Critical couplings of the finite-range well r(1 − r²), from Birman–Schwinger traces

In the continuum in three dimensions, H = −∇² − g v(r) (ħ = 1, mass ½), with v(r) = r(1 − r²) for r < 1 and v = 0 beyond. Bound states with ℓ = 0 appear at couplings g₁ < g₂ < …. Bound the first two from the sums Tₙ = Σⱼ gⱼ⁻ⁿ, then repeat for ℓ = 1 and for ℓ = 2.

Bounds are rounded outwards (lower ones down, upper ones up). Percentages come from the printed numbers.

At zero energy the radial function is f, with f″ + 2f′/r = −g v f and f(0) = 1. It joins 1/r at r = 1 when the Jost function D(g) = f(1) + f′(1) vanishes. In f = Σ(−g)ⁿfₙ, with f₀ = 1, the step from v fₙ to fₙ₊₁ turns r^p into r^(p+2)/((p + 2)(p + 3)). With D = Σ(−g)ⁿdₙ, so that dₙ₊₁ = ∫₀¹ r v fₙ dr:

v f₀ = r − r³
f₁ = r³/12 − r⁵/30
d₁ = 1/3 − 1/5 = 2/15 ≈ 0.1333333
v f₁ = r⁴/12 − 7r⁶/60 + r⁸/30
f₂ = r⁶/504 − 7r⁸/4320 + r¹⁰/3300
d₂ = 1/72 − 7/480 + 1/300 = 19/7200 ≈ 0.002638889
v f₂ = r⁷/504 − 109r⁹/30240 + 457r¹¹/237600 − r¹³/3300
f₃ = r⁹/45360 − 109r¹¹/3991680 + 457r¹³/43243200 − r¹⁵/792000
d₃ = 1/4536 − 109/332640 + 457/3088800 − 1/49500 = 3329/162162000 ≈ 0.00002052885
d₄ ≈ 8.501520×10⁻⁸

Decimals are shown rounded, and later steps use unrounded values. D is the determinant Π(1 − g/gⱼ) of a positive kernel, so T₁ = d₁, T₂ = d₁T₁ − 2d₂, and so on by Newton's identities:

T₂ = 4/225 − 19/3600 = 1/80 = 0.0125
T₃ = 1/600 − 19/54000 + 3329/54054000 = 62/45045 ≈ 0.001376401
T₄ = 124/675675 − 19/576000 + 3329/1216215000 − 185287/544864320000 = 25639/167650560 ≈ 0.0001529312

Positivity means Tₙ^(−1/n) < g₁ < Tₙ₋₁/Tₙ. By Bonferroni's inequalities, the first zero of D cut off at order n is a lower bound for odd n and an upper one for even n. A validated node count gives 8.992599 < g₁ < 8.992600, and brackets give each printed bound's relative error, from the middle of that interval.

n | Tₙ^(−1/n) | Tₙ₋₁/Tₙ | zero at order n
1 | 7.50 (17%) | none | 7.50 (17%)
2 | 8.944 (0.54%) | 10.67 (19%) | 9.17 (2.0%)
3 | 8.9898 (0.031%) | 9.082 (0.99%) | 8.9866 (0.067%)
4 | 8.99240 (0.0022%) | 9.0002 (0.085%) | 8.99274 (0.0016%)

Four traces also define a 2×2 Ritz problem, (T₁ − gT₂)(T₃ − gT₄) = (T₂ − gT₃)², or g² − 185.6623g + 1589.250 = 0. Its roots G₁ ≈ 8.99576 and G₂ ≈ 176.67 give g₁ ≤ 8.9958, 2.4 times closer than T₃/T₄, and g₂ ≤ 176.7. Taking G₂⁻⁴ ≈ 1.03×10⁻⁹ out of T₄ raises that trace's bound from 8.992407 to g₁ ≥ 8.992422, which removes 7.8% of its error. Taking G₁⁻² ≈ 0.0123573 out of T₂ gives g₂ ≥ 83.7, which is 11% below the node count's g₂ ≈ 93.921.

For ℓ = 1, the divisor is (p + 2)(p + 5) and D = f(1) + f′(1)/3:
v f₀ = r − r³
f₁ = r³/18 − r⁵/40
d₁ = 1/9 − 1/15 = 2/45 ≈ 0.04444444
v f₁ = r⁴/18 − 29r⁶/360 + r⁸/40
f₂ = r⁶/972 − 29r⁸/31680 + r¹⁰/5200
d₂ = 1/324 − 29/8640 + 1/1200 = 73/129600 ≈ 0.0005632716
d₃ ≈ 3.317835×10⁻⁶, d₄ ≈ 1.123654×10⁻⁸
T₂ = 4/2025 − 73/64800 = 11/12960 ≈ 0.0008487654
T₃ = 11/291600 − 73/2916000 + 1780561/178887852000 = 5063/223609815 ≈ 0.00002264212
T₄ ≈ 1.00631639×10⁻⁶ − 4.7808547×10⁻⁷ + 1.4745932×10⁻⁷ − 4.494616×10⁻⁸ ≈ 6.307441×10⁻⁷
Then g² − 388.5373g + 12601.85 = 0, so 35.485 ≤ g₁ ≤ 35.72 and, from T₂, 124 ≤ g₂ ≤ 353.

For ℓ = 2, the divisor is (p + 2)(p + 7) and D = f(1) + f′(1)/5:
v f₀ = r − r³
f₁ = r³/24 − r⁵/50
d₁ = 1/15 − 1/25 = 2/75 ≈ 0.02666667
v f₁ = r⁴/24 − 37r⁶/600 + r⁸/50
f₂ = r⁶/1584 − 37r⁸/62400 + r¹⁰/7500
d₂ = 1/720 − 37/24000 + 1/2500 = 89/360000 ≈ 0.0002472222
d₃ ≈ 1.165667×10⁻⁶, d₄ ≈ 3.325051×10⁻⁹
T₂ = 4/5625 − 89/180000 = 13/60000 ≈ 0.0002166667
T₃ = 13/2250000 − 89/13500000 + 965387/276061500000 = 857/319515625 ≈ 2.682185×10⁻⁶
T₄ ≈ 7.1524932×10⁻⁸ − 5.3564815×10⁻⁸ + 3.1084442×10⁻⁸ − 1.3300205×10⁻⁸ ≈ 3.574435×10⁻⁸
Then g² − 675.8342g + 44651.69 = 0, so 72.73 ≤ g₁ ≤ 74.3 and, from T₂, 168 ≤ g₂ ≤ 602.

In these two cases node counts give g₁ ≈ 35.512 and 72.958, and g₂ ≈ 152.07 and 220.57, so g₂/g₁ goes from 10.4 to 4.28 and 3.02. Bargmann's 1/T₁ now falls short of g₁ by 37% and 49%, and T₂^(−1/2) by 3.3% and 6.9%. Since 74.3 < 83.7, the first ℓ = 2 level binds before the second ℓ = 0 level.